Size consistency of a 2-RDM bound: one Se–Cl σ bond and one unpaired electron of SeCl at 3.35 Å, far from a copy

A. SeCl, with its nuclei 3.35 Å apart along z. We keep 3 electrons in 3 localized ROHF/def2-TZVP orbitals of the doublet, and freeze the other 48. Filled in the mean field: 1 = σ(Se–Cl). Half filled: 2 = p(Se). Empty: 3 = σ*(Se–Cl).

B is a copy of A, with orbitals 4, 5 and 6.

H = Σ h_pq E_pq + ½ Σ (pq|rs)(E_pq E_rs − δ_qr E_ps), where E_pq = a_p†a_q + b_p†b_q, and a and b annihilate up and down electrons. Our bounds are for this finite model, defined by these rounded integrals, with h_pq = h_qp, (pq|rs) = (qp|rs) = (rs|pq) and all others zero. All energies are in millihartree.
h11 = −999, h22 = −956, h33 = −934, h44 = −999, h55 = −956, h66 = −934, h13 = −26, h46 = −26
(11|11) = 370, (11|22) = 232, (11|33) = 311, (22|22) = 446, (22|33) = 316, (33|33) = 336, (44|44) = 370, (44|55) = 232, (44|66) = 311, (55|55) = 446, (55|66) = 316, (66|66) = 336
(12|12) = 7, (13|13) = 123, (23|23) = 18, (45|45) = 7, (46|46) = 123, (56|56) = 18
(11|13) = −68, (22|13) = 100, (33|13) = 24, (44|46) = −68, (55|46) = 100, (66|46) = 24
(12|23) = 11, (45|56) = 11

A and B are so far apart that they don't interact, but we treat them as one system, with one electron removed, so N = 5. Does the error of a lower bound add over the two, and how cheaply can we bound the energy E of the lowest doublet to within 1, using no density matrix that covers a whole molecule? The variational 2-RDM (two-electron reduced density matrix) lower bound, or bootstrap, is a semidefinite program. Its unknowns are the one- and two-body moments (expectation values), and it minimizes ⟨H⟩ under conditions that the true state meets. The moments that it finds, the minimizer, need not be those of any state. They can be taken real, and averaged over spin rotations, the changes of orbitals' signs that leave H unchanged and a common phase of A's orbitals. For an open shell, averaging over rotations makes the program smaller but the bound weaker. We start with the sum rules ⟨N⟩ = 5, ⟨E_pq N⟩ = 5⟨E_pq⟩ and ⟨S²⟩ = ¾, and with ⟨O†O⟩ ≥ 0 for every O that removes two electrons (the P condition), adds two (Q) or moves one (G). At each step we try further conditions, going on to larger ones, up to a limit, if none gains much. We shortlist them by their results, and from that list keep the cheapest that meets the target, or else the cheapest that gains at least half as much as the best.

For orbital 1, say, n1 = E11, q1 = n1 − 1, S1 is its spin, and s1 projects on single occupation. A configuration lists the number of electrons in each orbital. The upper bound comes from a trial state, here an equal mixture of the two degenerate lowest doublet eigenvectors, at −3954.90. Its main configurations, with their weights rounded down, are 210200 21.7%, 200210 21.7%, 002210 6.1%, 210002 6.1%, 012200 5.5%, 200012 5.5%. Numbers are computed in floating point unless they are called proved. Proved bounds are rounded outwards. Unproved energies and gains can be off by 1 in their last digit, as we round them so that they add up. Working uses the printed numbers, an expectation value given without working uses the unrounded moments, and a 0 may be a small number rounded.

The best way to share the electrons is A with 2 electrons and spin 0, at −1760.404, and B with 3 electrons and spin ½, at −2194.495, or the reverse. On each alone, P, Q and G leave gaps of 0.00 and 2.23, which add up to 2.23. H has no terms that link A and B, so equally good minimizers can differ in the moments that do, and a difference or violation there may cost no energy.

Step 1. P, Q and G give −4039.84, which leaves a gap of 84.94. We show a few of the moments, rounded, in units of 10⁻³. We mostly pick ones that differ a lot from the trial state's, or that a test below depends on.
moment | meaning | trial state | minimizer
s2 | p(Se) of A singly occupied | 500 | 799
s5 | p(Se) of B singly occupied | 500 | 799
q2q3 | excess electrons in p(Se) of A times excess electrons in σ*(Se–Cl) of A | 234 | −2
q5q6 | excess electrons in p(Se) of B times excess electrons in σ*(Se–Cl) of B | 234 | −2
S2·S4 | spin correlation of p(Se) of A and σ(Se–Cl) of B | 0 | −178
S2·S5 | spin correlation of p(Se) of A and p(Se) of B | 0 | −198
E32² | a pair from p(Se) of A to σ*(Se–Cl) of A | 6 | 2
Against the trial state, the minimizer changes the terms of H that move no electrons by −131.8. Among the others, it saves most on moving a pair from p(Se) of A to σ*(Se–Cl) of A (−0.1), then a pair from p(Se) of B to σ*(Se–Cl) of B (−0.1).

From the trial state to the minimizer, A's mean number of electrons goes 2.5000 → 2.5000, its variance 0.2500 → 0.0031 and its squared spin 0.3750 → 1.2484. A's energy changes by −42.47, and B's by −42.47.

At each step we separately build a bound on each molecule's own energy, and may reserve a numbered test for one of them, even if other kinds of test promise more. To find the other numbered tests, we scan thousands of simple inequalities at the minimizer, and pick a few that it breaks, favouring short ones with a large estimated gain. For contrast, we sometimes add one that it meets.

(1) X = −q4 − q5 − q6, or 3 less the electrons in molecule B, takes integer values, so X² ≥ X.
⟨X⟩ = ⟨−q4 − q5 − q6⟩ = −259 − (−201) − (−558) = 500
⟨X²⟩ = ⟨3 − s4 − s5 − s6 + 2 q4q5 + 2 q4q6 + 2 q5q6⟩ = 3000 − 395 − 799 − 96 + 2(−78) + 2(−649) + 2(−2) = 252
⟨½X(X − 1)⟩ = ½(252) − ½(500) = −124, which is impossible. The trial state gives 0.

(2) An odd number of electrons in σ(Se–Cl) of A and σ*(Se–Cl) of A leaves a net spin. With Y = q1 + 2 q2 + q3 + 1 and T = S1 + S3, Y + 2Tz is odd, so its square is at least 1, and averaging over rotations gives 3Y² + 4T² ≥ 3.
⟨Y²⟩ = ⟨7 + 2 q1 + 4 q2 + 2 q3 − s1 − 4 s2 − s3 + 4 q1q2 + 2 q1q3 + 4 q2q3⟩ = 7000 + 2(259) + 4(−201) + 2(−558) − 395 − 4(799) − 96 + 4(−78) + 2(−649) + 4(−2) = 293
⟨T²⟩ = ⟨¾ s1 + ¾ s3 + 2 S1·S3⟩ = ¾(395) + ¾(96) + 2(−39) ≈ 290
⟨3Y² + 4T² − 3⟩ = 3(293) + 4(290) − 3000 = −961, which is impossible. The trial state gives 472. Mixing in 961/1433 ≈ 67% of the trial state would repair it, so alone it can close at most that much of the gap.

(3) Let F be the part of H on molecule A.
Diagonalizing it for each number of electrons and spin that can occur there, and rounding down to eighths, shows that F is at least: (0, 0) 0, (1, ½) −1008.125, (2, 0) −1760.5, (2, 1) −1754.5, (3, ½) −2194.5, (3, 3/2) −2178, (4, 0) −2240.375, (4, 1) −2271.375, (5, ½) −2058.75, (6, 0) −1486.
With X = n1 + n2 + n3 − 2, it follows that F ≥ L = −1760.5 − 434 X. This is a subsystem constraint.
As plain numbers, the minimizer has ⟨F⟩ = −2019.92 and ⟨X⟩ = 0.5, so ⟨F − L⟩ = −2019.92 + 1760.5 + 434(0.5) = −42.42, which is impossible. The trial state gives 0.05.

Erdahl's T1 condition is ⟨O†O + OO†⟩ ≥ 0 for any sum O of products of three annihilators. The three-body terms cancel. T2 is like T1, but for products of a creator followed by two annihilators. T2′ extends T2 by letting each of its two squares add its own single annihilators, on any of the same orbitals, to O. Braces limit O to some orbitals. Three sets in braces give the orbitals for each of O's three factors. Doublet or quartet limits O to that spin. We can ask that a few orbitals have a positive reduced density matrix, with only the electron numbers and spins that the other orbitals can complete. Its higher moments are new unknowns, shared with any other condition on those orbitals.
A condition's cost is its number of Lagrange multipliers: one for an equation or inequality, and r(r + 1)/2 for each spin block with r rows, which makes 2034 for P, Q and G. Its least eigenvalue is that of its matrix at the current minimizer, in the moments' units, with a row for each distinct product of operators. Its gain is the rise in the bound when we add it and solve again. A density matrix has a row for each allowed state. Higher moments are chosen to make the least eigenvalue as large as possible, even where kept conditions share them.
We usually include T1 or T2 on one whole molecule, drawn at random. To search for good orbitals for another condition, we estimate the gains of many choices, solve with up to three of the most promising, and list the best. Other candidates may just take the orbitals of a numbered test. In all we solve with 17 conditions, and list 9.
condition | cost | least eigenvalue | gain
(3) alone | 1 | – | 42.38
(1) alone | 1 | – | 65.29
(2) alone | 1 | – | 1.79
doublet T2 on {2}†{1,3}{1,3} | 10 | −79 | 0.12
(1) for every choice of orbitals | 20 | – | 65.42
density matrix of {1,3,5} | 104 | −4.0 | 0.77
T2′ on {1,2,3,5}†{1}{1,3} | 220 | −78 | 0.35
T1 on {2,4,5,6} | 220 | −108 | 0.91
T2 on {4,5,6} | 423 | −119 | 0.27
We keep (1) alone, and the gap falls to 19.65.

Step 2.
moment | meaning | trial state | minimizer
q4 | excess electrons in σ(Se–Cl) of B | 483 | 410
q1q2 | excess electrons in σ(Se–Cl) of A times excess electrons in p(Se) of A | −234 | 40
q2q5 | excess electrons in p(Se) of A times excess electrons in p(Se) of B | 0 | −78
q4q5 | excess electrons in σ(Se–Cl) of B times excess electrons in p(Se) of B | −234 | 40
E31² | a pair from σ(Se–Cl) of A to σ*(Se–Cl) of A | −683 | −713

A's mean number of electrons goes 2.5000 → 2.5000, its variance 0.2500 → 0.2500 and its squared spin 0.3750 → 0.4594. A's energy changes by −9.825, and B's by −9.825.

(4) X = −q2 − q5, or 2 less the electrons in p(Se) of A and p(Se) of B, takes integer values, so X² ≥ X.
⟨X⟩ = ⟨−q2 − q5⟩ = −(−399) − (−399) = 798
⟨X²⟩ = ⟨2 − s2 − s5 + 2 q2q5⟩ = 2000 − 601 − 601 + 2(−78) = 642
⟨½X(X − 1)⟩ = ½(642) − ½(798) = −78, which is impossible. The trial state gives 0.2.

(5) An odd number of electrons in σ(Se–Cl) of A and σ*(Se–Cl) of A leaves a net spin. With Y = q1 + q3 + 2 q4 + 2 q6 + 1 and T = S1 + S3, Y + 2Tz is odd, so 3Y² + 4T² ≥ 3.
⟨Y²⟩ = ⟨11 + 2 q1 + 2 q3 + 4 q4 + 4 q6 − s1 − s3 − 4 s4 − 4 s6 + 2 q1q3 + 4 q1q4 + 4 q1q6 + 4 q3q4 + 4 q3q6 + 8 q4q6⟩ = 11000 + 2(410) + 2(−511) + 4(410) + 4(−511) − 216 − 64 − 4(216) − 4(64) + 2(−854) + 4(189) + 4(−244) + 4(−244) + 4(310) + 8(−854) = 498
⟨T²⟩ = ⟨¾ s1 + ¾ s3 + 2 S1·S3⟩ = ¾(216) + ¾(64) + 2(−34) = 142
⟨3Y² + 4T² − 3⟩ = 3(498) + 4(142) − 3000 = −938, which is impossible. The trial state gives 474. So alone it can close at most 938/1412 ≈ 66% of the gap.

(6) Let F be the part of H on molecule A.
Diagonalizing it for each number of electrons and spin that can occur there shows that F is at least: (0, 0) 0, (1, ½) −1008.125, (2, 0) −1760.5, (2, 1) −1754.5, (3, ½) −2194.5, (3, 3/2) −2178, (4, 0) −2240.375, (4, 1) −2271.375, (5, ½) −2058.75, (6, 0) −1486.
With X = n1 + n2 + n3 − 3 and T = S1 + S2 + S3, it follows that F ≥ L = −2196.75 − 288 X + 148 X² + 3 T².
As plain numbers, the minimizer has ⟨F⟩ = −1987.27, ⟨X⟩ = −0.5, ⟨X²⟩ = 0.5 and ⟨T²⟩ = 0.4594, so ⟨F − L⟩ = −1987.27 + 2196.75 + 288(−0.5) − 148(0.5) − 3(0.4594) ≈ −9.9, which is impossible. The trial state gives 0.18.

We solve with 15 conditions, and list 10.
condition | cost | least eigenvalue | gain
(6) alone | 1 | – | 8.71
(5) alone | 1 | – | 0.51
(4) alone | 1 | – | 0.82
doublet T2 on {5}†{4,6}{4,6} | 10 | −27 | 0.52
density matrix of {2,5} | 15 | −9.7 | 0.82
density matrix of {1,3} | 15 | −9.2 | 1.09
(1) for every choice of orbitals | 20 | – | 0.13
T1 on {2,4,6} | 37 | −37 | 1.01
T1 on {4,5,6} | 37 | −37 | 0.82
T2′ on {4,5}†{4,6}{4,5,6} | 274 | −44 | 1.46
The last addition has cut the gain of (1) for every choice of orbitals from 65.42 to 0.13. We keep (6) alone, and the gap falls to 10.94.

Step 3. The unit is now 10⁻⁴.
moment | meaning | trial state | minimizer
q2q3 | excess electrons in p(Se) of A times excess electrons in σ*(Se–Cl) of A | 2337 | 7
q4q5 | excess electrons in σ(Se–Cl) of B times excess electrons in p(Se) of B | −2339 | 332
S2·S3 | spin correlation of p(Se) of A and σ*(Se–Cl) of A | 12 | −784
S2·S4 | spin correlation of p(Se) of A and σ(Se–Cl) of B | 0 | 1344
E31 | an electron from σ(Se–Cl) of A to σ*(Se–Cl) of A | 1679 | 1073

A's mean number of electrons goes 2.5000 → 2.5170, its variance 0.2500 → 0.2497 and its squared spin 0.3750 → 0.0671. A's energy changes by −8.49, and B's by −2.45.

(7) Let T = S1 + S2 + S6, the spin of σ(Se–Cl) of A, p(Se) of A and σ*(Se–Cl) of B, and X = s2 − s1 − s6. If just 2 is singly occupied, X = 1 and a spin is left over, so T² ≥ ¾. Otherwise X ≤ 0. So T² ≥ ¾X.
⟨T² − ¾X⟩ = ⟨(3/2) s1 + (3/2) s6 + 2 S1·S2 + 2 S1·S6 + 2 S2·S6⟩ = (3/2)(1519) + (3/2)(642) + 2(−1189) + 2(39) + 2(−30) = 881.5, so it holds. The trial state gives 3683.

(8) An odd number of electrons in molecule A leaves a net spin. With Y = q1 + q2 + q3 and T = S1 + S2 + S3, Y + 2Tz is odd, so 3Y² + 4T² ≥ 3.
⟨Y²⟩ = ⟨3 − s1 − s2 − s3 + 2 q1q2 + 2 q1q3 + 2 q2q3⟩ = 30000 − 1519 − 4277 − 1845 + 2(−594) + 2(−8177) + 2(7) = 4831
⟨T²⟩ = ⟨¾ s1 + ¾ s2 + ¾ s3 + 2 S1·S2 + 2 S1·S3 + 2 S2·S3⟩ = ¾(1519) + ¾(4277) + ¾(1845) + 2(−1189) + 2(−557) + 2(−784) ≈ 671
⟨3Y² + 4T² − 3⟩ = 3(4831) + 4(671) − 30000 = −12823, which is impossible. The trial state gives 0.

(9) Let F be the part of H on molecule B.
Diagonalizing it for each number of electrons and spin that can occur there shows that F is at least: (0, 0) 0, (1, ½) −1008.125, (2, 0) −1760.5, (2, 1) −1754.5, (3, ½) −2194.5, (3, 3/2) −2178, (4, 0) −2240.375, (4, 1) −2271.375, (5, ½) −2058.75, (6, 0) −1486.
With X = n4 + n5 + n6 − 2 and T = S4 + S5 + S6, it follows that F ≥ L = −1760.75 − 584 X + 148 X² + 3 T².
As plain numbers, the minimizer has ⟨F⟩ = −1979.9, ⟨X⟩ = 0.483, ⟨X²⟩ = 0.483 and ⟨T²⟩ = 0.4659, so ⟨F − L⟩ = −1979.9 + 1760.75 + 584(0.483) − 148(0.483) − 3(0.4659) ≈ −9.96, which is impossible. The trial state gives 0.18.

We solve with 14 conditions, and list 9.
condition | cost | least eigenvalue | gain
(7) alone | 1 | – | 0.00
(9) alone | 1 | – | 9.46
(8) for every choice of orbitals | 20 | – | 0.91
T1 on {4,5,6} | 37 | −392 | 0.80
T1 on {1,2,3} | 37 | −534 | 0.91
density matrix of {2,4,6} | 104 | −116 | 0.96
doublet T2 on {1,2,3,5}†{4,6}{4,6} | 136 | −1219 | 0.57
T2′ on {4,5,6}†{6}{4,5} | 192 | −463 | 1.04
T2′ on {4,5}†{4,6}{4,5,6} | 274 | −415 | 1.42
We keep (9) alone, and the gap falls to 1.48.

Step 4.
moment | meaning | trial state | minimizer
S1·S2 | spin correlation of σ(Se–Cl) of A and p(Se) of A | −601 | −2180
S1·S5 | spin correlation of σ(Se–Cl) of A and p(Se) of B | 0 | 728
S2·S4 | spin correlation of p(Se) of A and σ(Se–Cl) of B | 0 | 728
S4·S5 | spin correlation of σ(Se–Cl) of B and p(Se) of B | −601 | −2181
E31 | an electron from σ(Se–Cl) of A to σ*(Se–Cl) of A | 1679 | 463
Against the trial state, the minimizer changes the terms of H that move no electrons by −15.58. Among the others, it saves most on moving an electron from σ(Se–Cl) of A to σ*(Se–Cl) of A (−4.71), then an electron from σ(Se–Cl) of B to σ*(Se–Cl) of B (−4.70).

A's mean number of electrons goes 2.5000 → 2.5000, its variance 0.2500 → 0.2500 and its squared spin 0.3750 → 0.1875. A's energy changes by −0.73, and B's by −0.75.

(10) Let T = S4 + S5 + S6, the spin of molecule B, and R = S − T. They must couple to spin ½, so T·S = ½(S² + T² − R²) is 0 if T² = 0, and otherwise has these ranges: T² = ¾, −¼ to ¾; T² = 2, −½ to 1; T² = 15/4, −¾ to 5/4. So T² − T·S ≥ 0.
⟨T·R⟩ = ⟨S1·S4 + S2·S4 + S3·S4 + S1·S5 + S2·S5 + S3·S5 + S1·S6 + S2·S6 + S3·S6⟩ = −906 + 728 + (−235) + 728 + 615 + 553 + (−236) + 553 + 75 = 1875
With T·S = T² + T·R, ⟨T² − T·S⟩ = ⟨−T·R⟩ = −1875, which is impossible. The trial state gives 0.

We solve with 14 conditions, and list 7.
condition | cost | least eigenvalue | gain
(10) alone | 1 | – | 1.13
doublet T2 on {1,3}†{5}{1,3} | 36 | −275 | 0.00
density matrix of {2,4,5} | 104 | −52 | 0.00
T2′ on {4,6}†{5}{4,6} | 115 | −457 | 0.00
T1 on {1,2,3,5} | 220 | −342 | 0.00
T2′ on {4,5}†{4,6}{4,5,6} | 274 | −224 | 0.00
T2 on {4,5,6} | 423 | −457 | 0.00
We keep (10) alone, and the gap falls to 0.35.

In place of our additions, the density matrices of {1,2,3} and {4,5,6} would treat each molecule exactly, cost 208 and leave 0.00. Since H conserves A's number of electrons, we could also fix it with further sum rules, and take the least of the bounds for all possible numbers. For those nearest the trial state's, P, Q and G alone then give −3279.48 for 1, −3957.13 for 2, −3957.13 for 3 and −3279.48 for 4.

Our four additions cost 4, and meet the target. Leaving out each addition in turn would lose 74.00, 10.36, 10.36 and 1.13. For comparison, P, Q and G would leave 83.26 with all of T1 at a cost of 2695, or 83.13 with all of T2′ at a cost of 30201.

For the member of the multiplet with Sz = S, which S₊ annihilates, instead of the average over rotations, P, Q and G alone would cost 5772 and leave an energy gap of 84.56.

For the conditions that we kept, the Lagrange multipliers write H as a constant plus terms with nonnegative expectation values (a sum-of-squares certificate, too long to print). Rounding them and the trial state, checking in exact arithmetic and rounding the result outwards proves −3955.26 ≤ E ≤ −3954.89.
Evaluating the certificate in the trial state shows where the remaining gap is, rounded so as to add up: 0.17 in (6) and 0.18 in (9). The other conditions have under 0.01 each.